A moment hierarchy for spins 1/2 on a fullerene cage of 12 pentagons and 4 hexagons

All 28 sites have spin s = 1/2. H = Σ J Sᵢ·Sⱼ over 42 bonds:
J = 1 on the path 1–2–…–28, 1–8, 1–11, 2–6, 3–13, 4–15, 5–17, 7–19, 9–20, 10–27, 12–26, 14–25, 16–23, 18–22, 21–28, 24–28
It has 2.7×10⁸ states and 24 site symmetries. Enclose its ground-state energy E₀.

Bounds are rounded outwards (lower ones down, upper ones up). Gaps and percentages come from the printed bounds.

Luttinger–Tisza. As a matrix, J + diag(μ) ⪰ 0 for μ = 2.56 on {1,3,5,7,9,12,15,18,21,23,25,27}, 2.34 on {2,6,10,11,13,14,16,17,19,20,24,28} and 2.23 on {4,8,22,26}. Then H + ½Σ μSᵢ² is a sum of squares, and E₀ ≥ −½Σ μ s(s+1) = −½(12×2.56×0.75 + 12×2.34×0.75 + 4×2.23×0.75) ≥ −25.395. With s² instead, unentangled states have ⟨H⟩ ≥ −8.465.

Or split H into solvable pieces and their symmetry images, and add up the minima. S(A) sums the spins on the sites A:
  0.5 S₁·S(2,8,11) ≥ −0.5×(1/2)×(3/2 + 1) = −0.625 [12 images]
  0.5 S₂·S(1,3,6) ≥ −0.5×(1/2)×(3/2 + 1) = −0.625 [12 images]
  0.5 S₄·S(3,5,15) ≥ −0.5×(1/2)×(3/2 + 1) = −0.625; likewise S₈·S(1,7,9), S₂₂·S(18,21,23) and S₂₆·S(12,25,27)
Pairs in several pieces get their full J: 2×0.5 = 1 on 1–2, 1–8, 2–6 (and pairs equivalent by symmetry). So E₀ ≥ −12×0.625 − 12×0.625 − 4×0.625 = −17.5. Luttinger–Tisza's optimum would make 0.5 S₁·S(2,8,11) ≈ −0.96, below its minimum.

Singlets on 1–11, 2–3, 4–15, 5–6, 7–8, 9–10, 12–26, 13–14, 16–17, 18–19, 20–21, 22–23, 24–25, 27–28 give E₀ ≤ −14×0.75 = −10.5.

Matrix-product states of spin 0 keeping 10, 30, 100 and 300 multiplets (27 s) certify E₀ ≤ −13.103, −13.379, −13.554 and −13.574. From below, minimize ⟨H⟩ over moments that obey ⟨O†O⟩ ≥ 0 for O in a growing span of operators, and two commutator conditions that any ground state meets. Quadratics are Sᵢ·Sⱼ, Sᵢ×Sⱼ and the symmetric traceless tensors SᵢᵃSⱼᵇ. Gaps are relative to the best trial energy, −13.574:
  the identity and the 28 spins, which is Luttinger–Tisza with the best μ (24 moments, <0.1 s): E₀ ≥ −25.309, gap 86%
  + quadratics on the 42 bonds (142 moments, 0.2 s): E₀ ≥ −15.744, gap 16%
  + quadratics on 126 pairs within distance 2 (870 moments, 2 s): E₀ ≥ −15.181, gap 12%
  + ⟨[H, Sᵢ·Sⱼ×Sₖ]⟩ = 0 on connected sites (870 moments, 2 s): E₀ ≥ −15.175, gap 12%
  + ⟨[O†, [H, O]]⟩ ≥ 0 on bonds (870 moments, 2 s): E₀ ≥ −14.885, gap 9.7%
  + Sᵢ(Sⱼ·Sₖ) and Sᵢ·Sⱼ×Sₖ on connected sites (2756 moments, 16 s): E₀ ≥ −14.335, gap 5.6%
So −0.5120 ≤ E₀/28 ≤ −0.4847. Entanglement gains at least −8.465 + 13.574 = 5.109, and the enclosure's width, 0.761, is 15% of that.

The quadratics gain 10.128 in reaching −15.181. That bound falls to −15.389 (2% of the gain lost) without Sᵢ·Sⱼ, falls to −15.743 (6% of the gain lost) without Sᵢ×Sⱼ and falls to −15.185 (under 1% of the gain lost) without the tensors.

Uncertified mean ⟨Sᵢ·Sⱼ⟩ in the last relaxation (trial state in brackets), for 174 of the 378 pairs:
  distance 1: −0.381 (−0.354) on 24 pairs like 1–2, −0.306 (−0.303) on 12 pairs like 1–8, −0.254 (−0.239) on 6 pairs like 2–6
  distance 2: 0.170 (0.165) on 12 pairs like 1–3, 0.057 (0.038) on 24 pairs like 1–6, 0.038 (0.060) on 12 pairs like 1–7, 0.092 (0.085) on 24 pairs like 2–4
  distance 3: −0.129 (−0.130) on 24 pairs like 1–4
  distance 4: 0.037 (−0.003) on 12 pairs like 1–14
  distance 5: −0.012 (−0.036) on 24 pairs like 1–16
The pieces' gap of 29% arises as the trial state's unrounded correlations give 0.5 S₁·S(2,8,11) ≈ −0.51 against −0.625, 0.5 S₂·S(1,3,6) ≈ −0.47 against −0.625 and 0.5 S₄·S(3,5,15) ≈ −0.46 against −0.625.

With ⟨H⟩ at most the trial energy, quadratics and commutators certify that in any ground state ⟨Sᵢ·Sⱼ⟩, averaged over the 6 pairs like 2–6, is in [−0.547, 0.122], which leaves its sign open. Likewise S(S+1) ≤ 20.1, so the total spin is at most 4.